Quantum bond vibrations in a C₁₃H₉⁺ skeleton with one four-membered ring, one six-membered ring and one eight-membered ring

In a Su–Schrieffer–Heeger model without Coulomb terms, 12 π electrons in all, each of spin ½, move on 13 carbon atoms, bonded along 1–2–3–4–5–6–7–8–9–10–1, 4–13–12–11–6, 5–8. The one-electron matrix h has −t on each of the 15 bonds, and each t is the coordinate of its own untruncated oscillator, with the potential (t − 1)²/κ and the quantum ω. In units of an unstrained bond's hopping, κ = 1 and ω = 0.05. Enclose the ground energy E, counted from the free oscillators' zero-point energy.

Bounds are rounded outwards (lower ones down, upper ones up), and both terms of a bond's energy are rounded so as to lower it. The tables' gaps come from the printed numbers.

At t = 1, det(x + h) = x(x − 1)(x + 1)(x² − 3)(x⁸ − 11x⁶ + 35x⁴ − 33x² + 2). The occupied Hückel levels are −2.493, −1.774, −1.732, −1.254, −1.000, −0.255, which before rounding give −17.017. A Lewis structure that doubles 2–3, 4–13, 5–8, 6–7, 9–10, 11–12, at t = 2, gives E ≤ −6·3 = −18.

At any geometry the electrons' energy is at least −tr|X| − μ, with X = h − μ, and tr|X| ≤ tr(A + XA⁻¹X)/2 for every matrix A > 0. That is quadratic in the t's, so H lies above a set of softened harmonic oscillators. For μ = 0 and a diagonal A, each atom adds −A/2. A bond gains −ct², with c the mean of 1/A on its two atoms, and its ground energy is −c/(1 − κc) + (ω/2)(√(1 − κc) − 1).
A = 2.5, as in McClelland's bound, gives E ≥ −13·1.25 − 15(0.6667 + 0.0057) = −26.336. Better, take A = 2.4 on the nine atoms with two bonds and 2.8 on the four atoms with three bonds:
six bonds of type 2–2: c = 5/12, 1 − κc = 7/12, energy −0.7143 − 0.006
six bonds of type 2–3: c = 65/168, 1 − κc = 103/168, energy −0.6311 − 0.0055
three bonds of type 3–3: c = 5/14, 1 − κc = 9/14, energy −0.5556 − 0.005
So E ≥ −(9·2.4 + 4·2.8)/2 − 6·0.7203 − 6·0.6366 − 3·0.5606 = −26.2232.

From above, relaxing the bonds to t = 1 + κp, with p the bond order, moves the levels to −3.79, −2.88, −2.74, −2.00, −1.58, −0.80, at an elastic cost of 5.309. From the unrounded levels, that determinant gives E ≤ −22.253, and mixing in states with one phonon and one electron–hole pair gives E ≤ −22.290 (20 ms). The unrounded levels' HOMO–LUMO gap goes from 0.255 to 0.801. The tables give upper minus lower bound relative to the upper bound's gain over Hückel, here 5.273. The choice A = |X|, with μ at the Fermi level, makes the inequality exact at one geometry. At the relaxed one its diagonal is 2.01, 2.18, 2.01, 2.48, 2.20, 2.39, 1.78, 2.35, 1.98, 2.16, 2.10, 2.22, 2.09. The first two rows are worked above, and the last bound is a separate certificate with a full matrix A.
A | E ≥ | gap
a number | −26.336 | 77%
by number of bonds | −26.2232 | 75%
|X| with every t ≈ 1.56 | no bound: the oscillators are unstable | undefined
|X| at the relaxed geometry | no bound: the oscillators are unstable | undefined
optimized (0.3 s) | −22.498 | 3.9%

The optimized A leaves frequencies of 0.03, 0.14, 0.32, 0.43, 0.45, 0.48, 0.51, 0.59, 0.60, 0.65, 0.70, 0.73, 0.76, 0.77, 0.81 times ω. Against the determinant it loses 0.245, 28% of that in the potential's minimum and 72% in zero-point energy, while the phonon admixture gains 0.037. Uncertified:
bonds | Hückel p | relaxed t | mean t in the lower bound
1–2 | 0.54 | 1.48 | 1.50
1–10 | 0.69 | 1.71 | 1.68
2–3 | 0.75 | 1.81 | 1.77
3–4 | 0.43 | 1.36 | 1.39
4–5 | 0.66 | 1.69 | 1.63
4–13 | 0.52 | 1.53 | 1.55
5–6 | 0.58 | 1.59 | 1.52
5–8 | 0.17 | 1.08 | 1.20
6–7 | 0.34 | 1.29 | 1.38
6–11 | 0.62 | 1.65 | 1.61
7–8 | 0.69 | 1.76 | 1.62
8–9 | 0.63 | 1.59 | 1.60
9–10 | 0.58 | 1.60 | 1.59
11–12 | 0.62 | 1.61 | 1.63
12–13 | 0.70 | 1.72 | 1.69

one change | range of relaxed t | E ≥, relaxed A | E ≥, optimized A | E ≤ | gap
ω = 0.03 | as above | unstable | −22.431 | −22.275 | 3.0%
ω = 0.3 | as above | unstable | −23.304 | −22.446 | 16%
ω = 0.5 | as above | unstable | −23.869 | −22.547 | 24%
ω = 1 | as above | unstable | −25.120 | −22.747 | 41%
κ = 0.1 | 1.02 to 1.08 | −17.566 | −17.565 | −17.538 | 5.2%
κ = 0.2 | 1.03 to 1.15 | −18.112 | −18.110 | −18.062 | 4.6%
κ = 0.3 | 1.04 to 1.23 | −18.658 | −18.654 | −18.586 | 4.3%
κ = 1.2 | 1.09 to 1.98 | unstable | −23.630 | −23.358 | 4.3%
κ = 1.5 | 1.09 to 2.25 | unstable | −25.355 | −24.967 | 4.9%